The equation of state of the spinless model with two repulsions on the diamond chain

Spinless fermions move on an infinite one-dimensional lattice with sites A, B and C in each cell. Each cell's bonds, with the far end's cell offset in brackets, are of three types:
  α: A–B, A–C, B–A(1), C–A(1), with t = 1, V = 6
  β (farther pairs): B–C, with t = 0, V = 3
  γ (farther pairs): A–A(1), with t = 0, V = 3
Coordination numbers are 6 for A, and 3 for B and C.

  H = Σ_bonds [−t T_ij + V n_i n_j],

with T_ij = c†_i c_j + h.c. and n_i = c†_i c_i. Let e(n) be the ground-state energy per site at n fermions per site. What do bounds on it prove about the chemical potential, the charge gap at n = 2/3 and phase separation?

Bounds are rounded outwards (lower ones down, upper ones up), the lines' intercepts down and trial values Φ up. Percentages come from the printed numbers.

Lower bounds come from Anderson's argument. In a symmetry-averaged state equivalent terms have equal means, so one cell of H − μ Σ n_i has the same mean as any cluster operator h with the same total coefficient for each type of term. That mean is at least the lowest level of h over all particle numbers. The equivalent sites are B ~ C. The coefficients are optimized on the sites A0 B0 C0 A1 B1 C1, and then on A0 B0 C0 A1 B1 C1 A2 B2 C2 A3 B3 C3 A4, there with T_ij and n_i n_j allowed on further pairs, in 3 s a point. Sites are named by position, so B1 is site B of cell 1. Upper bounds are from matrix-product states of bond dimension up to 56. The gap between the two is given relative to the energy that the upper bound gains over uncorrelated sites, filled at random.

At n = 2/3, with sites numbered from 1 as listed, the coefficients on six sites, at μ = 5.33, round to
  h = −0.01(T_12 + T_13)/2 − 2.14(T_24 + T_34)/2 − 1.85(T_45 + T_46)/2 + 4.25(n_1 n_2 + n_1 n_3)/2 + 9.88(n_2 n_4 + n_3 n_4)/2 + 9.87(n_4 n_5 + n_4 n_6)/2 + 0.64 n_2 n_3 + 2.36 n_5 n_6 + 3 n_1 n_4 − 4.25 n_1 − 1.08 n_4 − 5.76(n_2 + n_3)/2 − 4.9(n_5 + n_6)/2.
With 0, 1, 2, … fermions the lowest levels are about 0.00, −4.25, −7.16, −7.919, −7.923, −7.894, 14.01. The proved minimum gives e ≥ [−7.9232 + 5.33 × 2]/3 ≥ 0.9122.

The table's other lower bounds, including all those on 13 sites, come from separate certificates that are not shown. Unless stated otherwise, what follows uses the better lower bound in each row. Each certificate holds at every density, as a line of slope μ below e(n).
n | lower bound, 6 sites | lower bound, 13 sites | upper bound | uncorrelated sites | gap | the better bound's line
1/9 | −0.3143 | −0.2991 | −0.2928 | 0.1235 | 1.5% | −0.0484 − 2.257n
1/6 | −0.4715 | −0.3966 | −0.3837 | 0.2778 | 2.0% | −0.235 − 0.97n
1/3 | −0.2153 | −0.1977 | −0.1975 | 1.1111 | 0.015% | −1.2374 + 3.119n
1/2 | 0.3457 | 0.3575 | 0.3640 | 2.5000 | 0.30% | −1.3095 + 3.334n
2/3 | 0.9122 | 0.9132 | 0.9133 | 4.4444 | 0.0028% | −9.2915 + 15.307n
7/9 | 3.5684 | 3.5808 | 3.5841 | 6.0494 | 0.13% | −15.3177 + 24.298n
5/6 | 4.9140 | 4.9541 | 4.9545 | 6.9444 | 0.020% | −18.0434 + 27.597n
Exactly, e(0) = 0 and e(1) = 10.

Since e is convex, its slopes on either side of n lie between those of any chords to a lower and a higher density. The best chords give:
  n = 1/9: μ ≥ (−0.2991 − 0)/(1/9) ≥ −2.70 and μ ≤ (−0.3837 + 0.2991)/(1/18) ≤ −1.52
  n = 1/6: μ ≥ (−0.3966 + 0.2928)/(1/18) ≥ −1.87 and μ ≤ (−0.1975 + 0.3966)/(1/6) ≤ 1.20
  n = 1/3: μ ≥ (−0.1977 + 0.3837)/(1/6) ≥ 1.11 and μ ≤ (0.9133 + 0.1977)/(1/3) ≤ 3.34
  n = 1/2: μ ≥ (0.3575 + 0.1975)/(1/6) ≥ 3.33 and μ ≤ (0.9133 − 0.3575)/(1/6) ≤ 3.34
  n = 2/3: μ ≥ (0.9132 + 0.1975)/(1/3) ≥ 3.33 and μ ≤ (3.5841 − 0.9132)/(1/9) ≤ 24.04
  n = 7/9: μ ≥ (3.5808 − 0.9133)/(1/9) ≥ 24.00 and μ ≤ (4.9545 − 3.5808)/(1/18) ≤ 24.73
  n = 5/6: μ ≥ (4.9541 − 3.5841)/(1/18) ≥ 24.66 and μ ≤ (10 − 4.9541)/(1/6) ≤ 30.28
The charge gap at n = 2/3, the jump of the slope, is at most 24.04 − 3.33 = 20.71. Chords cannot show that it is positive.

If two densities coexist, e is linear between them. That rules out these pairs, and any that enclose them:
  0 and 1/6: mixed with weights 1/3 and 2/3, they have energy at least −0.2644, but e(1/9) ≤ −0.2928;
  1/9 and 1/3: mixed with weights 3/4 and 1/4, they have energy at least −0.2738, but e(1/6) ≤ −0.3837;
  1/6 and 1/2: mixed with weights 1/2 and 1/2, they have energy at least −0.0196, but e(1/3) ≤ −0.1975;
  1/2 and 7/9: mixed with weights 2/5 and 3/5, they have energy at least 2.2914, but e(2/3) ≤ 0.9133;
  2/3 and 5/6: mixed with weights 1/3 and 2/3, they have energy at least 3.6071, but e(7/9) ≤ 3.5841;
  7/9 and 1: mixed with weights 3/4 and 1/4, they have energy at least 5.1856, but e(5/6) ≤ 4.9545.

At a given μ the density minimizes e − μn. A line a + sn and a trial value Φ of e − μn then require a + (s − μ)n ≤ Φ.
  At μ = 3.5 the state with n = 2/3 reaches −1.4200, so n ≥ (−1.4200 + 1.3095)/(3.334 − 3.5) ≥ 0.66 and n ≤ (−1.4200 + 9.2915)/(15.307 − 3.5) ≤ 0.67.
  At μ = 9.5 the state with n = 2/3 reaches −5.4200, so n ≥ (−5.4200 + 1.3095)/(3.334 − 9.5) ≥ 0.66 and n ≤ (−5.4200 + 9.2915)/(15.307 − 9.5) ≤ 0.67.
  At μ = 15.5 the state with n = 2/3 reaches −9.4200, so n ≥ (−9.4200 + 1.3095)/(3.334 − 15.5) ≥ 0.66 and n ≤ (−9.4200 + 15.3177)/(24.298 − 15.5) ≤ 0.68.
  At μ = 21.5 the state with n = 2/3 reaches −13.4200, so n ≥ (−13.4200 + 1.3095)/(3.334 − 21.5) ≥ 0.66 and n ≤ (−13.4200 + 15.3177)/(24.298 − 21.5) ≤ 0.68.